Li²⁺ in a spherical cavity: local-energy bounds

In atomic units, H = −½∇² − 3/r acts in the 3D continuum region r < 1.5, with ψ = 0 at r = 1.5. Bound E, the second level with ℓ = 3, from both sides. Levels are counted within that sector.

Bounds, including intermediate ones, are rounded outwards (lower ones down, upper ones up). Gaps and shortfalls come from the printed numbers.

Removing the wall at r = 1.5 lowers every level, to the Coulomb level n = 3 + 2 = 5, so E ≥ −3²/(2·5²) = −0.1800. A share 0.11 of the kinetic energy holds −3/r above its level n = 4, −(9/32)/0.11. The other 0.89 sees the empty cavity, whose second level exceeds 24.11, so E ≥ 0.89·24.11 − (9/32)/0.11 ≥ 18.90. The tangent 3/r ≤ (27/32)/r² + 8/3 turns the empty cavity's Bessel order 7/2 into 13/4. That function's second positive zero exceeds 10.09, so E ≥ 10.09²/4.5 − 8/3 ≥ 19.95.

Put r = 1.5x and write the radial function as r³ f(x). On 0 < x < 1,
  Hf = [−2x f″ − 16f′ − 18f]/(9x).
The boundary condition is f(1) = 0. Any such f with one simple node and a bounded local energy e = Hf/f is the second eigenfunction of H − e, with eigenvalue 0, so E lies between the extremes of e. The node is put at x = 2/3. For e to stay finite, f needs f′(0) = −(9/8)f(0) (the cusp), f″(1) = −8f′(1) and f″(2/3) = −12f′(2/3).

The simplest choice is f = 320 − 360x − 2120x² + 5184x³ − 4185x⁴ + 1161x⁵ = (1 − x)(2 − 3x)(160 + 220x − 750x² + 387x³). Then e = (4600 − 3660x − 774x²)/(160 + 220x − 750x² + 387x³), which is least at x = 1 and greatest at x = 0, so 166/17 ≤ E ≤ 28.75.

Degree 7 allows:
  f = (1 − x)(2 − 3x)(32 + 44x − 75x² − 147x³ + 231x⁴ − 81x⁵) = 64 − 72x − 274x² + 213x³ + 972x⁴ − 1758x⁵ + 1098x⁶ − 243x⁷,
  f′ = −72 − 548x + 639x² + 3888x³ − 8790x⁴ + 6588x⁵ − 1701x⁶,
  f″ = −548 + 1278x + 11664x² − 35160x³ + 32940x⁴ − 10206x⁵,
  9x·Hf = 11160x − 7848x² − 89370x³ + 193464x⁴ − 139644x⁵ + 27864x⁶ + 4374x⁷,
  e = (620 + 1114x − 3110x² + 1302x³ + 162x⁴)/(32 + 44x − 75x² − 147x³ + 231x⁴ − 81x⁵).
Expand both polynomials in x^j(1 − x)^(5 − j):
j | numerator | denominator | ratio
0 | 620 | 32 | 19.38
1 | 4214 | 204 | 20.66
2 | 7546 | 421 | 17.92
3 | 4856 | 212 | 22.91
4 | 992 | 48 | 20.67
5 | 88 | 4 | 22.00
The denominators are positive, so f has no other zero and e is a weighted mean of the ratios. Rows 2 and 3 prove 17.92 ≤ E ≤ 22.91. Subdivision sharpens that to 19.37 ≤ E ≤ 22.00, with e least at x = 0.

The next level in the sector is Δ ≈ 17.1 higher. Polynomials that share a numerical solution's node, near x = 0.6589, are fitted to flatten e about its energy. Checked exactly, they give:
degree | lower | upper | gap/Δ | seconds
7 | 19.89 | 20.76 | 0.051 | 0.01
9 | 20.334 | 20.393 | 0.0035 | 0.02
11 | 20.3595 | 20.3622 | 1.6e-4 | 0.02
13 | 20.360715 | 20.360792 | 4.5e-6 | 0.03
16 | 20.36075387 | 20.36075412 | 1.5e-8 | 0.07

At E ≈ 20.36 the eigenfunction's series begins 1 − 1.13x − 4.53x² + 4.79x³ + 8.45x⁴ − 8.59x⁵, and f/64 begins 1 − 1.13x − 4.28x² + 3.33x³ + 15.2x⁴ − 27.5x⁵. The printed f of degree 7 has ⟨r⟩ ≈ 0.8939, against 0.8955 for the eigenfunction (both uncertified). Its bounds are 0.15 Δ apart, while its mean energy is only 2.8e-4 Δ below E (from unrounded values). With the node held at 2/3, the fit of degree 16 gives only 19.6 ≤ E ≤ 21.6, a gap of 0.12 Δ. The comparison bounds fall short of the best upper bound by 1.2 Δ (free atom), 0.085 Δ (shared kinetic energy) and 0.024 Δ (inverse-square tangent).

Local-energy bounds on the same level with ∂ψ/∂r = −σψ at r = 1.5:
σ | lower | upper
0 | 12.942 | 12.943
0.7 | 13.499 | 13.500
7 | 17.001 | 17.002
∞ (ψ = 0) | 20.360 | 20.361